Ising model on the pyrochlore lattice, with J₁, J₃, J₃′, J₄, J₅ and h

The infinite pyrochlore lattice has sites (0,0,0), (1,1,0), (1,0,1), (0,1,1), repeated with periods (2,2,0), (2,0,2) and (0,2,2), with metric R² = x² + y² + z². Each site has a spin σ = ±1, and H = Σ J σᵢσⱼ − Σ h σᵢ, counting each pair once, with couplings labelled by symmetry class.

class | R² | example | pairs per site
1 | 2 | (0,0,0) to (1,1,0) | 3
3 | 8 | (0,0,0) to (−2,2,0), no site at its midpoint | 3
3′ | 8 | (0,0,0) to (2,2,0), a site at its midpoint | 3
4 | 10 | (0,0,0) to (−3,1,0) | 6
5 | 14 | (0,0,0) to (3,2,1) | 12

Bound the ground-state energy per site, E₀, for (J₁, J₃, J₃′, J₄, J₅, h) = (−12, 5, 2, −3, 5, 104), (4, 1, 2, 1, −1, 17), (5, 1, −1, 1, 1, 3) and (8, −5, 8, −6, 1, 25).

With spatial averages M = ⟨σ⟩ and C = ⟨σᵢσⱼ⟩, the energy per site is E = 3J₁C₁ + 3J₃C₃ + 3J₃′C₃′ + 6J₄C₄ + 12J₅C₅ − hM. An inequality that holds in every state of a small cluster can be averaged over all the cluster's symmetry images. That makes it a linear constraint on these moments in any configuration, periodic or not. Below, a, b, c, … are the values on a cluster's sites, in order, and brackets give the classes of their pairs. Each step adds a constraint that the last optimum violates, and minimizes E again. The steps were picked from a wider search, with the final certificate known.

For (−12, 5, 2, −3, 5, 104), E = −104M − 36C₁ + 15C₃ + 6C₃′ − 18C₄ + 60C₅. Term by term, E ≥ −239 at the moments (M, C₁, C₃, C₃′, C₄, C₅) = (1, 1, −1, −1, 1, −1).
On the pair a (0,0,0), b (3,2,1) [in class 5], L₁ = ⟨(1−a)(1−b)⟩ = 1 − 2M + C₅ ≥ 0. It was −2 at the last optimum; now linear programming gives E ≥ −135 at (0, 1, −1, −1, 1, −1).
On the triangle a (3,−1,0), b (0,0,0), c (0,1,1) [bc in class 1; ab in 4; ac in 5], ⟨(a−b+c)²⟩ = 3 − 2C₁ − 2C₄ + 2C₅ ≥ 1, as the sum is odd, so L₂ = 1 − C₁ − C₄ + C₅ ≥ 0. It was −2; now E ≥ −119 at (1, 1, −1, −1, 1, 1).
On (0,0,0), (−2,2,0) [in class 3], L₃ = ⟨(1−a)(1−b)⟩ = 1 − 2M + C₃ ≥ 0. It was −2; now E ≥ −99 at (0, 1, −1, −1, −1, −1).
On (0,0,0), (1,1,0), (2,2,0) [ab, bc in 1; ac in 3′], (a−b+c)² ≥ 1 gives L₄ = 1 − 2C₁ + C₃′ ≥ 0. It was −2; now E ≥ −87 at (0, 1, −1, 1, −1, −1).
On (−2,−2,0), (0,0,0), (1,0,1) [bc in 1; ab in 3′; ac in 5], (a−b+c)² ≥ 1 gives L₅ = 1 − C₁ − C₃′ + C₅ ≥ 0. It was −2; now E ≥ −83 at (0, 1/3, −1, −1/3, −1/3, −1).
On (3,1,−2), (0,0,0), (2,3,1) [all pairs in class 5], (a+b+c)² ≥ 1 gives L₆ = 1 + 3C₅ ≥ 0. It was −2; now E ≥ −81 at (1/3, 5/9, −1/3, 1/9, 1/9, −1/3).
On the tetrahedron a (−1,−1,0), b (0,0,0), c (−3,1,0), d (0,2,2) [ab in 1; ac in 3; bd in 3′; bc in 4; ad, cd in 5], ⟨(a−b+c+d−1)²⟩ = 5 − 4M − 2C₁ + 2C₃ − 2C₃′ − 2C₄ + 4C₅ ≥ 1, so L₇ = 2 − 2M − C₁ + C₃ − C₃′ − C₄ + 2C₅ ≥ 0. It was −4/9; now E ≥ −239/3 at (1/3, 1/3, −1/3, −1/3, 1/3, −1/3).
On the regular tetrahedron a (0,0,0), b (2,2,0), c (2,0,2), d (0,2,2) [bc, bd, cd in 3; ab, ac, ad in 3′], ⟨(a+b+c+d−1)²⟩ = 5 − 8M + 6C₃ + 6C₃′ ≥ 1, so L₈ = 2 − 4M + 3C₃ + 3C₃′ ≥ 0. It was −4/3; now E ≥ −79 at (1/2, 1/2, 0, 0, 1/2, 0).
The certificate is E + 79 = (75/2)L₁ + (27/2)L₂ + 9L₃ + 9L₄ + (9/2)L₇ + (1/2)L₈, in which no term is negative. From above, a search of periodic cells suggests σ = −1 only at (0,0,0), (3,3,0), (3,0,3), (0,3,3), with periods (4,0,0), (0,4,0), (0,0,4) (16-site cell). Per cell 12 of 48, 24 of 48, 24 of 48, 24 of 96 and 96 of 192 pairs are antiparallel, which matches the optimum, so E₀ = −79.
Relative to the ordering energy (a uniformly random configuration’s energy minus this one’s), 79, the gap went 203%, 71%, 51%, 25%, 10%, 5.1%, 2.5%, 0.84%, 0, and dropping one constraint reopens it to 63% (L₁), 4.6% (L₂), 4.6% (L₃), 11% (L₄), 2.5% (L₇) or 0.84% (L₈). The simpler choice of σ = +1 everywhere has moments (1, 1, 1, 1, 1, 1), so the certificate's nonzero term is L₈ = 4, and it lies (1/2)·4 = 2 above the lower bound.

For (4, 1, 2, 1, −1, 17), E = −17M + 12C₁ + 3C₃ + 6C₃′ + 6C₄ − 12C₅. With L₁ to L₈, E ≥ −46 at (1, −1, 1, −1/3, −1, 1).
On (0,0,0), (1,1,0) [in class 1], L₉ = ⟨(1−a)(1−b)⟩ = 1 − 2M + C₁ ≥ 0. It was −2; now E ≥ −35 at (0, −1, 1/3, −1, −1, 1).
On (3,0,−1), (0,0,0), (2,3,1) [ab in 4; ac, bc in 5], (a+b−c)² ≥ 1 gives L₁₀ = 1 + C₄ − 2C₅ ≥ 0. It was −2; now E ≥ −23 at (0, −1, 1/3, −1, −1, 0).
On the tetrahedron a (0,0,0), b (−3,1,0), c (−3,0,1), d (0,1,1) [ad, bc in 1; ab, ac, bd, cd in 4], ⟨(a+b+c+d−1)²⟩ = 5 − 8M + 4C₁ + 8C₄ ≥ 1, so L₁₁ = 1 − 2M + C₁ + 2C₄ ≥ 0. It was −2, but (0, −1, 1/3, −1, 0, 1/2) still reaches −23.
On (0,0,0), (1,1,0), (3,−2,1) [ab in 1; ac, bc in 5], (a+b−c)² ≥ 1 gives L₁₂ = 1 + C₁ − 2C₅ ≥ 0. It was −1; now E ≥ −35/2 at (1/2, 0, 1, −1, 0, 1/2).
On a (1,2,−1), b (0,0,0), c (1,1,0), d (2,2,0), e (1,0,1), f (3,1,2) [ac, ad, bc, be, cd, ce in 1; ab, de, df, ef in a further class 2, with R² = 6; cf in 3; ae, bd in 3′; af, bf in 5], ⟨(a+b+2c+d+e−f−2)²⟩ = 13 − 20M + 20C₁ − 4C₃ + 4C₃′ − 4C₅ ≥ 1, so L₁₃ = 3 − 5M + 5C₁ − C₃ + C₃′ − C₅ ≥ 0. It was −2; now E ≥ −29/2 at (1/2, 0, 0, 0, 0, 1/2).
The certificate is E + 29/2 = (3/2)L₈ + (5/2)L₁₀ + (7/4)L₁₁ + (11/4)L₁₂ + (3/2)L₁₃. Take σ = −1 only at (0,0,0), (3,2,1), (1,3,2), (2,1,3), with periods (4,0,0), (0,4,0), (0,0,4) (16-site cell). Per cell 24 of 48, 24 of 48, 24 of 48, 48 of 96 and 48 of 192 pairs are antiparallel, which matches the optimum, so E₀ = −29/2.
Relative to the ordering energy, 29/2, the gap went 217%, 141%, 59%, 59%, 21%, 0, and dropping one constraint reopens it to 36% (L₈), 6.5% (L₁₀), 20% (L₁₁), 14% (L₁₂) or 21% (L₁₃). The simpler choice of σ = −1 only where 2x + y ≡ 0, 3 mod 4 (8-site cell) has moments (0, −1/3, −1/3, −1/3, −1/3, 1/3), so the certificate's nonzero term is L₁₃ = 1, and it lies (3/2)·1 = 3/2 above the lower bound.

For (5, 1, −1, 1, 1, 3), E = −3M + 15C₁ + 3C₃ − 3C₃′ + 6C₄ + 12C₅. With L₁ to L₁₃, E ≥ −28 at (−1, −1, −1, 1, −1, −1/3).
On (0,0,0), (1,1,0), (1,0,1) [all pairs in class 1], (a+b+c)² ≥ 1 gives L₁₄ = 1 + 3C₁ ≥ 0. It was −2; now E ≥ −19 at (−2/3, −1/3, −1, 1, −1, −1/3).
On (0,0,0), (−3,1,0), (0,1,1) [ac in 1; ab, bc in 4], (a+b+c)² ≥ 1 gives L₁₅ = 1 + C₁ + 2C₄ ≥ 0. It was −4/3; now E ≥ −17 at (0, −1/3, −1, 1, −1/3, −1/3).
On (0,0,0), (2,2,0), (2,0,2) [bc in 3; ab, ac in 3′], (b+c−a)² ≥ 1 gives L₁₆ = 1 + C₃ − 2C₃′ ≥ 0. It was −2; now E ≥ −41/3 at (0, −1/3, −7/9, 1/9, −1/3, −1/3).
On (0,0,0), (−2,2,0), (−2,0,2) [all pairs in class 3], (a+b+c)² ≥ 1 gives L₁₇ = 1 + 3C₃ ≥ 0. It was −4/3; now E ≥ −13 at (0, −1/3, −1/3, 1/3, −1/3, −1/3).
On a (2,−2,0), b (3,−1,0), c (0,0,0), d (1,1,0), e (0,1,1) [ab, cd, ce, de in 1; ac, bd in 3; ad, bc in 4; ae, be in 5], ⟨(a+b+c+d+e)²⟩ = 5 + 8C₁ + 4C₃ + 4C₄ + 4C₅ ≥ 1, so L₁₈ = 1 + 2C₁ + C₃ + C₄ + C₅ ≥ 0. It was −2/3; now E ≥ −12 at (0, −1/3, 1/3, 2/3, −1/3, −1/3).
On a (3,0,−1), b (3,−1,0), c (0,0,0), d (0,1,1), e (3,2,1), f (3,1,2) [ab, cd, ef in 1; ae, bf in 3; ac, af, bc, be, de, df in 4; ad, bd, ce, cf in 5], ⟨(a+b+c+2d+e+f)²⟩ = 9 + 8C₁ + 4C₃ + 16C₄ + 12C₅ ≥ 1, so L₁₉ = 2 + 2C₁ + C₃ + 4C₄ + 3C₅ ≥ 0. It was −2/3; now E ≥ −35/3 at (2/9, −1/3, 1/9, 5/9, −1/9, −1/3).
On the regular tetrahedron a (0,0,0), b (1,1,0), c (1,0,1), d (0,1,1) [all pairs in class 1], ⟨(a+b+c+d−1)²⟩ = 5 − 8M + 12C₁ ≥ 1, so L₂₀ = 1 − 2M + 3C₁ ≥ 0. It was −4/9; now E ≥ −11 at (0, −1/3, 1/9, 5/9, −1/9, −1/3).
The certificate is E + 11 = (5/2)L₆ + (5/2)L₁₄ + (3/2)L₁₆ + (3/2)L₁₉ + (3/2)L₂₀. Take σ = −1 only where z ≡ 1 mod 2 (4-site cell). Per cell 8 of 12, 0 of 12, 0 of 12, 16 of 24 and 32 of 48 pairs are antiparallel, and the moments are (0, −1/3, 1, 1, −1/3, −1/3), so E₀ = −11.
Relative to the ordering energy, 11, the gap went 155%, 73%, 55%, 24%, 18%, 9.1%, 6.1%, 0, and dropping one constraint reopens it to 36% (L₆), 30% (L₁₄), 12% (L₁₆), 9.1% (L₁₉) or 6.1% (L₂₀).

For (8, −5, 8, −6, 1, 25), E = −25M + 24C₁ − 15C₃ + 24C₃′ − 36C₄ + 12C₅. With L₁ to L₂₀, E ≥ −256/3 at (−1/15, −1/3, 1, −1, 1, −1/3).
On (3,−1,0), (0,0,0), (1,1,0) [bc in 1; ac in 3; ab in 4], (b+c−a)² ≥ 1 gives L₂₁ = 1 + C₁ − C₃ − C₄ ≥ 0. It was −4/3; now E ≥ −57 at (0, 0, 1/3, −1, 2/3, −1/3).
On (3,−1,0), (0,0,0), (2,2,0) [bc in 3′; ab, ac in 4], (b+c−a)² ≥ 1 gives L₂₂ = 1 + C₃′ − 2C₄ ≥ 0. It was −4/3; now E ≥ −149/3 at (4/15, 0, 1, −1, 0, −1/3).
On (0,0,0), (2,2,0) [in class 3′], L₂₃ = ⟨(1−a)(1−b)⟩ = 1 − 2M + C₃′ ≥ 0. It was −8/15; now E ≥ −46 at (0, −1/3, 2/3, −1, 0, −1/3).
On the sites of L₄, (a+b+c)² ≥ 1 gives L₂₄ = 1 + 2C₁ + C₃′ ≥ 0. It was −2/3; now E ≥ −222/5 at (1/5, −1/5, 3/5, −3/5, 1/5, −1/3).
On a (1,0,−3), b (2,−2,0), c (3,−1,0), d (0,0,0), e (1,1,0), add these lines, whose means follow the arrows:
  bc + de → 2C₁
  −(bd + ce) → −2C₃
  −(ad + ae + be + cd) → −4C₄
  ab + ac → 2C₅
Over 2⁵ states the least sum is −2, so L₂₅ = 1 + C₁ − C₃ − 2C₄ + C₅ ≥ 0. It was −8/15; now E ≥ −39 at (0, 0, 1, −1, 0, 0).
The certificate is E + 39 = (1/2)L₂₁ + (23/4)L₂₂ + (25/2)L₂₃ + (23/4)L₂₄ + 12L₂₅ + (5/2)(1 − C₃). Take σ = −1 only at (0,0,0), (−2,2,0), (3,3,0), (1,0,1), (0,1,1), (3,2,1), (2,3,1), (0,−2,2), (1,−1,2), (−2,0,2), (−1,1,2), (0,−1,3), (−1,0,3), (2,1,3), (1,2,3), (1,1,4), with periods (4,4,0), (4,0,4), (0,4,4) (32-site cell). Per cell 48 of 96, 0 of 96, 96 of 96, 96 of 192 and 192 of 384 pairs are antiparallel, which matches the optimum, so E₀ = −39.
Relative to the ordering energy, 39, the gap went 119%, 46%, 27%, 18%, 14%, 0, and dropping one constraint reopens it to 0.23% (L₂₁), 13% (L₂₂), 18% (L₂₃), 6.4% (L₂₄) or 14% (L₂₅). For general couplings the multipliers are (3J₁ − 6J₃′ − 6J₄ − 36J₅ + h)/2 on L₂₁, (6J₃′ − 3J₁ − 6J₄ − 12J₅ − h)/4 on L₂₂, h/2 on L₂₃, (3J₁ + 6J₃′ + 6J₄ + 12J₅ − h)/4 on L₂₄, 12J₅ on L₂₅ and (6J₃′ + 6J₄ + 12J₅ − 3J₁ − 6J₃ − h)/2 on (1 − C₃). Varying h alone, the proof holds for 24 ≤ h ≤ 30.

The searches whose results were kept took 2 s.